Keeping one direction of a positive remainder for a quadratic-plus-quartic potential in five dimensions

(a) A particle in five dimensions has H = −∇² + V with V = 4r⁴ + r²/4 (ħ²/2m = 1). E₀ is its lowest energy with angular momentum ℓ = 1. Compare V with a solvable potential, then improve that bound by the Cauchy–Schwarz inequality.
(b) As in (a), with ℓ = 2.
(c) As in (a), with ℓ = 3.

Bounds are rounded outwards (lower ones down, upper ones up). Percentages come from the rounded numbers as printed.

(a) Writing ψ = rYf(r), with Y a spherical harmonic, makes f a radial function in 7 dimensions, with ∇²f = f″ + 6f′/r and weight r⁶.

With the harmonic potential V₀ = 49r²/4, H₀ has levels eₙ = (7/2)(4n + 7). It has φ = e^(−7r²/4) at energy e₀ = 49/2 and a gap Δ = 14 above it. The remainder P = V − V₀ + 9 is nonnegative,
  V − V₀ + 9 = 4r⁴ − 12r² + 9 = 4(r² − 3/2)² ≥ 0
and dropping it gives E₀ ≥ 49/2 − 9 = 31/2.

Keep instead P ≥ |Pφ⟩⟨Pφ|/⟨P⟩ and H₀ ≥ e₀ + Δ(1 − |φ⟩⟨φ|). Their sum exceeds e₀ by at least the lower eigenvalue δ of a 2 × 2 matrix on the span of φ and Pφ, with trace Δ + ⟨P²⟩/⟨P⟩ and determinant Δ⟨P⟩. Averaging over the normalized φ², ⟨rⁿ⁺²⟩/⟨rⁿ⟩ = (n + 7)/7, so ⟨r²⟩ = 1, ⟨r⁴⟩ = 9/7, ⟨r⁶⟩ = 99/49 and ⟨r⁸⟩ = 1287/343. Then
  ⟨P⟩ = ⟨4r⁴ − 12r² + 9⟩ = 36/7 − 12 + 9 = 15/7
  ⟨P²⟩ = ⟨16r⁸ − 96r⁶ + 216r⁴ − 216r² + 81⟩ = 20592/343 − 9504/49 + 1944/7 − 216 + 81 = 3015/343
  trace = 14 + (3015/343)/(15/7) = 887/49 and determinant = 30
so E₀ ≥ 31/2 + δ = 31/2 + 887/98 − √((887/98)² − 30) > 17.345. From above, φ itself gives E₀ ≤ 31/2 + 15/7 = 247/14 < 17.643.

Take f = (1 + 2r²/3)φ with φ = e^(−2r²), so that f′/φ = −8r³/3 − 8r/3. Averaging over the normalized φ², ⟨rⁿ⁺²⟩/⟨rⁿ⟩ = (n + 7)/8, so ⟨r²⟩ = 7/8, ⟨r⁴⟩ = 63/64, ⟨r⁶⟩ = 693/512 and ⟨r⁸⟩ = 9009/4096. Then
  norm = ⟨4r⁴/9 + 4r²/3 + 1⟩ = 7/16 + 7/6 + 1 = 125/48
  kinetic = ⟨64r⁶/9 + 128r⁴/9 + 64r²/9⟩ = 77/8 + 14 + 56/9 = 2149/72
  potential = ⟨16r⁸/9 + 49r⁶/9 + 13r⁴/3 + r²/4⟩ = 1001/256 + 3773/512 + 273/64 + 7/32 = 8071/512
and E₀ ≤ (2149/72 + 8071/512)/(125/48) = 8407/480 < 17.515.

So 17.345 ≤ E₀ ≤ 17.515, a gap of 0.97% of the height above the bottom of the well. Numerically (uncertified) E₀ ≈ 17.4794. On the same scale the lower bounds 15.500 and 17.345 miss it by 11% and 0.77%, and the upper bounds 17.643 and 17.515 by 0.94% and 0.20%. The projection recovers 93% of what dropping P lost.

(b) Writing ψ = r²Yf(r), with Y a spherical harmonic, makes f a radial function in 9 dimensions, with ∇²f = f″ + 8f′/r and weight r⁸.

With the harmonic potential V₀ = 49r²/4, H₀ has levels eₙ = (7/2)(4n + 9). It has φ = e^(−7r²/4) at energy e₀ = 63/2 and a gap Δ = 14 above it. The remainder P = V − V₀ + 9 is nonnegative,
  V − V₀ + 9 = 4r⁴ − 12r² + 9 = 4(r² − 3/2)² ≥ 0
and dropping it gives E₀ ≥ 63/2 − 9 = 45/2.

Averaging over the normalized φ², ⟨rⁿ⁺²⟩/⟨rⁿ⟩ = (n + 9)/7, so ⟨r²⟩ = 9/7, ⟨r⁴⟩ = 99/49, ⟨r⁶⟩ = 1287/343 and ⟨r⁸⟩ = 19305/2401. Then
  ⟨P⟩ = ⟨4r⁴ − 12r² + 9⟩ = 396/49 − 108/7 + 9 = 81/49
  ⟨P²⟩ = ⟨16r⁸ − 96r⁶ + 216r⁴ − 216r² + 81⟩ = 308880/2401 − 123552/343 + 21384/49 − 1944/7 + 81 = 19521/2401
  trace = 14 + (19521/2401)/(81/49) = 927/49 and determinant = 162/7
so E₀ ≥ 45/2 + δ = 45/2 + 927/98 − √((927/98)² − 162/7) > 23.814. From above, φ itself gives E₀ ≤ 45/2 + 81/49 = 2367/98 < 24.154.

Take f = (1 + 3r²/2)φ with φ = e^(−9r²/4), so that f′/φ = −27r³/4 − 3r/2. Averaging over the normalized φ², ⟨rⁿ⁺²⟩/⟨rⁿ⟩ = (n + 9)/9, so ⟨r²⟩ = 1, ⟨r⁴⟩ = 11/9, ⟨r⁶⟩ = 143/81 and ⟨r⁸⟩ = 715/243. Then
  norm = ⟨9r⁴/4 + 3r² + 1⟩ = 11/4 + 3 + 1 = 27/4
  kinetic = ⟨729r⁶/16 + 81r⁴/4 + 9r²/4⟩ = 1287/16 + 99/4 + 9/4 = 1719/16
  potential = ⟨9r⁸ + 201r⁶/16 + 19r⁴/4 + r²/4⟩ = 715/27 + 9581/432 + 209/36 + 1/4 = 7879/144
and E₀ ≤ (1719/16 + 7879/144)/(27/4) = 11675/486 < 24.023.

So 23.814 ≤ E₀ ≤ 24.023, a gap of 0.87% of the height above the bottom of the well. Numerically (uncertified) E₀ ≈ 24.0112. On the same scale the lower bounds 22.500 and 23.814 miss it by 6.3% and 0.82%, and the upper bounds 24.154 and 24.023 by 0.59% and 0.049%. The projection recovers 87% of what dropping P lost.

(c) Writing ψ = r³Yf(r), with Y a spherical harmonic, makes f a radial function in 11 dimensions, with ∇²f = f″ + 10f′/r and weight r¹⁰.

With the harmonic potential V₀ = 16r², H₀ has levels eₙ = 4(4n + 11). It has φ = e^(−2r²) at energy e₀ = 44 and a gap Δ = 16 above it. The remainder P = V − V₀ + 125/8 is nonnegative,
  V − V₀ + 125/8 = 4r⁴ − 63r²/4 + 125/8 = 4(r² − 63/32)² + 31/256 ≥ 0
and dropping it gives E₀ ≥ 44 − 125/8 = 227/8.

Averaging over the normalized φ², ⟨rⁿ⁺²⟩/⟨rⁿ⟩ = (n + 11)/8, so ⟨r²⟩ = 11/8, ⟨r⁴⟩ = 143/64, ⟨r⁶⟩ = 2145/512 and ⟨r⁸⟩ = 36465/4096. Then
  ⟨P⟩ = ⟨4r⁴ − 63r²/4 + 125/8⟩ = 143/16 − 693/32 + 125/8 = 93/32
  ⟨P²⟩ = ⟨16r⁸ − 126r⁶ + 5969r⁴/16 − 7875r²/16 + 15625/64⟩ = 36465/256 − 135135/256 + 853567/1024 − 86625/128 + 15625/64 = 15887/1024
  trace = 16 + (15887/1024)/(93/32) = 63503/2976 and determinant = 93/2
so E₀ ≥ 227/8 + δ = 227/8 + 63503/5952 − √((63503/5952)² − 93/2) > 30.838. From above, φ itself gives E₀ ≤ 227/8 + 93/32 = 1001/32 < 31.282.

Take f = (1 + r²)φ with φ = e^(−9r²/4), so that f′/φ = −9r³/2 − 5r/2. Averaging over the normalized φ², ⟨rⁿ⁺²⟩/⟨rⁿ⟩ = (n + 11)/9, so ⟨r²⟩ = 11/9, ⟨r⁴⟩ = 143/81, ⟨r⁶⟩ = 715/243 and ⟨r⁸⟩ = 12155/2187. Then
  norm = ⟨r⁴ + 2r² + 1⟩ = 143/81 + 22/9 + 1 = 422/81
  kinetic = ⟨81r⁶/4 + 45r⁴/2 + 25r²/4⟩ = 715/12 + 715/18 + 275/36 = 1925/18
  potential = ⟨4r⁸ + 33r⁶/4 + 9r⁴/2 + r²/4⟩ = 48620/2187 + 7865/324 + 143/18 + 11/36 = 239503/4374
and E₀ ≤ (1925/18 + 239503/4374)/(422/81) < 31.038.

So 30.838 ≤ E₀ ≤ 31.038, a gap of 0.64% of the height above the bottom of the well. Numerically (uncertified) E₀ ≈ 31.0102. On the same scale the lower bounds 28.375 and 30.838 miss it by 8.5% and 0.56%, and the upper bounds 31.282 and 31.038 by 0.88% and 0.090%. The projection recovers 93% of what dropping P lost.